12 repelling beads joined by 16 springs

Classical beads a to l move in three dimensions. Each of the springs ab, al, bc, bd, cd, cl, de, dk, ef, fg, fh, fk, gh, gj, hi, ij has the energy r²/2, and each of the 66 pairs of beads adds 1/r², r being their distance. Springs can cross. Enclose the lowest energy E₀.

Bounds are rounded outwards (lower ones down, upper ones up), the best c down, and energies in other dimensions up. Unless stated otherwise, gaps come from the printed bounds.

For any w > 0, 1/r² ≥ m(w) − wr²/2 with m = √(2w), and equality at w = 2/r⁴. Giving each pair a weight w leaves Σ m(w) plus a quadratic form in the positions, with the matrix Ω = L − L(w), where L is the springs' graph Laplacian and L(w) that of the weights. So Ω ⪰ 0 proves E₀ ≥ Σ m(w).

Equal weights. The degrees are 2, 3, 3, 4, 2, 4, 3, 3, 2, 2, 2, 2, and det(λ − L) = λ(λ − 2)²(λ² − 5λ + 1)(λ² − 7λ + 11)²(λ³ − 9λ² + 21λ − 12). Its lowest nonzero root, 0.2087, must cover the eigenvalue 12w of L(w), so w = 0.01739 (rounded down) and E₀ ≥ 12.30.

Paths. There are 16, 18, 12, 8, 8, 4 pairs at graph distances D = 1, 2, 3, 4, 5, 6. Try w = c/D⁴. By Cauchy–Schwarz a pair's r² is at most D times the sum of r² along a shortest path, so it loads each spring there by c/D³, shared equally among such paths. The loads, divided by c, are
de dk ef fk: 1 + 3/8 + 4/27 + 4/64 + 4/125 + 2/216 = 1.6269
bd cd fg fh: 1 + 3/8 + 3/27 + 3/64 + 4/125 + 2/216 = 1.5742
ab cl gj hi: 1 + 2/8 + 2/27 + 1/64 + 2/125 + 2/216 = 1.365
al bc gh ij: 1 + 1/8 = 1.125
Loads up to 1 keep Ω ⪰ 0, so c ≈ 0.6147. The unrounded c gives m ≈ 1.10875, 0.27719, 0.12319, 0.06930, 0.04435, 0.03080 and E₀ ≥ 25.24. Testing Ω directly allows c = 0.6552, for 26.05.

Free weights. E is convex in the Gram matrix of the beads, so its minimum in 11 dimensions is easy to find, and its unrounded distances give the best w, here rounded down.
pairs | D | r | w | m | r in 3D
ab cl gj hi | 1 | 1.325 | 0.648 | 1.1384 | 1.32
al ij | 1 | 1.261 | 0.791 | 1.2578 | 1.26
bc gh | 1 | 1.202 | 0.957 | 1.3835 | 1.20
bd cd fg fh | 1 | 1.367 | 0.572 | 1.0696 | 1.37
de dk ef fk | 1 | 1.396 | 0.525 | 1.0247 | 1.40
ac bl gi hj | 2 | 1.809 | 0.186 | 0.6099 | 1.81
ad dl fi fj | 2 | 2.629 | 0.0418 | 0.2891 | 2.63
be bk ce ck eg eh gk hk | 2 | 2.586 | 0.0447 | 0.2990 | 2.59
df | 2 | 2.337 | 0.0669 | 0.3658 | 2.34
ek | 2 | 1.528 | 0.366 | 0.8556 | 1.53
ae ak ei ej el ik jk kl | 3 | 3.851 | 0.00909 | 0.1348 | 3.85
bf cf dg dh | 3 | 3.615 | 0.0117 | 0.1530 | 3.62
af di dj fl | 4 | 4.930 | 0.00338 | 0.0822 | 4.93
bg bh cg ch | 4 | 4.868 | 0.00356 | 0.0844 | 4.79–4.94
ag ah bi bj ci cj gl hl | 5 | 6.179 | 0.00137 | 0.0523 | 6.12–6.24
ai aj il jl | 6 | 7.495 | 0.000633 | 0.0356 | 7.44–7.55
Ω has the diagonal 0.308, 0.526, 0.526, 1.625, 0.369, 1.625, 0.526, 0.526, 0.308, 0.308, 0.369, 0.308, and exact elimination finds only the positive pivots 0.308, 0.123, 0.180, 0.420, 0.133, 0.379, 0.328, 0.152, 0.004, 0.002, 0.001. So E₀ ≥ 28.340. Weights of 14 digits (0.01 s) give 28.36383, and with the best of 150 descents in 3D,
28.36383 ≤ E₀ ≤ 28.36410.

Relative to the upper bound, the gap is 57% with equal weights, 11% with paths, 8.2% with the best c and 0.00095% with free weights. The relaxed optimum spans 4 dimensions (numerically), with Σx² = 81.1, 1.52, 1.52, 1.17 along its principal axes. The trial has Σx² = 81.1, 3.03, 1.17. Of the gap, from unrounded values, under 0.1% is the quadratic form Ω, and the tangents lose over 99.9%, led by the rows of bg (61.9%), ag (32.5%) and ai (5.6%). The best energies found in 1D (52.4895) and in 2D (28.3888) obey the same bound.